Is there a gap in a qutrit chain with the moves 01 ↔ 10, 02 ↔ 20 and 12 ↔ 21?

Each site of an infinite chain has the states |0⟩, |1⟩, |2⟩, and H = Σhᵢ, where hᵢ acts on 2 consecutive sites as P₁ + P₂ + P₃ + (1/2)P₄, with orthogonal projectors on
P₁: |01⟩ − 3|10⟩
P₂: 2|02⟩ − |20⟩
P₃: 2|12⟩ − 3|21⟩
P₄: the span of |11⟩, |22⟩
Bound Δ, the infimum of the positive spectrum over all finite defects and domain walls between zero-energy states.

All bounds are rounded outwards (lower ones down, upper ones up). The percentage width comes from the printed bounds, as does the percentage after “at least”, which is rounded down.

The moves conserve the counts N(1) and N(2). Up to period 3, the repeating pattern on which no term acts is 0.

Upper bounds. H maps a finite defect in such patterns only to other shapes and positions of it, and any positive level among these is at least Δ (z is the Bloch phase per step, tried at ±1). A search of hundreds of defects for low levels gave these examples:
- …000 1 000… only hops, in steps of 1. On it 10H = 10 − 3z − 3z⁻¹. At z = 1 this is 2/5.
- …000 2 000… only hops, in steps of 1. On it 5H = 5 − 2z − 2z⁻¹. At z = 1 this is 1/5.
- …000 12 000… reaches more than 1000 shapes. Keeping 3, 10, 40, 200, 1000 of them, always adding the narrowest neighbour (widths up to 3, 6, 21, 101, 501), and minimizing ⟨H²⟩/⟨H⟩, which ignores zero modes, gives Δ ≤ 0.491, 0.173, 0.170, 0.170, 0.170, the last at z = 1.

On 3 sites, h₁+h₂ splits the strings on which it acts into connected classes:
001 010 100: [[1,−3,0], [−3,10,−3], [0,−3,9]]/10, eigenvalues 0, 7/10, 13/10
002 020 200: [[4,−2,0], [−2,5,−2], [0,−2,1]]/5, eigenvalues 0, 3/5, 7/5
011 101 110: [[6,−3,0], [−3,10,−3], [0,−3,14]]/10, characteristic polynomial (x − 1)(50x² − 100x + 33), eigenvalues (10 − √34)/10, 1, (10 + √34)/10
012 021 102 120 201 210: [[53,−60,−39,0,0,0], [−60,194,0,0,−52,0], [−39,0,221,−52,0,0], [0,0,−52,66,0,−60], [0,−52,0,0,39,−39], [0,0,0,−60,−39,207]]/130, characteristic polynomial x(x − 2)(325x² − 650x + 161)², eigenvalues 0, (65 − 2√533)/65 (×2), (65 + 2√533)/65 (×2), 2
022 202 220: [[13,−4,0], [−4,10,−4], [0,−4,7]]/10, characteristic polynomial (x − 1)(100x² − 200x + 59), eigenvalues (10 − √41)/10, 1, (10 + √41)/10
111 (and 1 more with this spectrum): 1
112 121 211 (and 1 more with this spectrum): [[21,−12,0], [−12,26,−12], [0,−12,31]]/26, characteristic polynomial (x − 1)(676x² − 1352x + 363), eigenvalues (26 − √313)/26, 1, (26 + √313)/26

Lower bounds. Let εₘ be the least nonzero level of m consecutive terms with open ends. Terms more than 1 apart commute, so their products are ≥ 0, and ‖h‖ ≤ 1. Squaring the block and adding its translates, as Knabe did, then gives Δ ≥ (mεₘ − 1)/(m − 1), which no length below makes positive. Gosset and Mozgunov's weights j(m + 1 − j) on the terms give (28/27)(ε₆ − 3/28) at m = 6. More flexibly, a semidefinite program makes Σᵢⱼhᵢhⱼ/(m − |i − j|) − γΣhᵢ/m + Y⊗1 − 1⊗Y ≥ 0 on the block, where Y acts on the excited states of m − 1 terms, within each class of strings that they connect. Over all translates Y cancels and only distant products are missing, so H² ≥ γH and Δ ≥ γ.
m | largest matrix | εₘ ≥ | in the class of | Gosset–Mozgunov | unknowns in Y | γ | seconds
2 | 6 | 0.2896 | 012 | none | 5 | fails (≈ −0.42) | 0.03
3 | 12 | 0.1659 | 0012 | none | 47 | 0.0536 | 0.09
4 | 30 | 0.1335 | 00012 | none | 339 | 0.130 | 0.3
5 | 90 | 0.1225 | 000122 | none | 2417 | 0.156 | 4
6 | 210 | 0.1186 | 0000122 | 0.0118 | – | not run | 0.2

What mattered at m = 4. Each version of that inequality is limited by a worst block state (uncertified), whose products at distance 0, 1, … add up to about the best γ, in units of its energy. With Y = 0 it has 5, 21, 46, 28% of its energy on successive terms, whereas Y forces equal shares.
version | % of its energy in the leading parts of h | products by distance | γ
Y = 0 | P₂: 63, P₃: 34, P₁: 3 | 1.000, −1.162, 0.016, 0.001 | none
no products beyond distance 1 | P₃: 41, P₁: 32, P₂: 27 | 1.000, −1.087 | none
full | P₃: 46, P₁: 33, P₂: 21 | 1.000, −1.013, 0.118, 0.026 | 0.130

So 0.156 ≤ Δ ≤ 0.170, a width of 8.2% of the upper bound. The level ε₆ ≤ 0.1187, with 2, 4, 10, 23, 39, 22% of its energy on successive terms, lies at least 23% below Δ: the ends put it inside the bulk gap.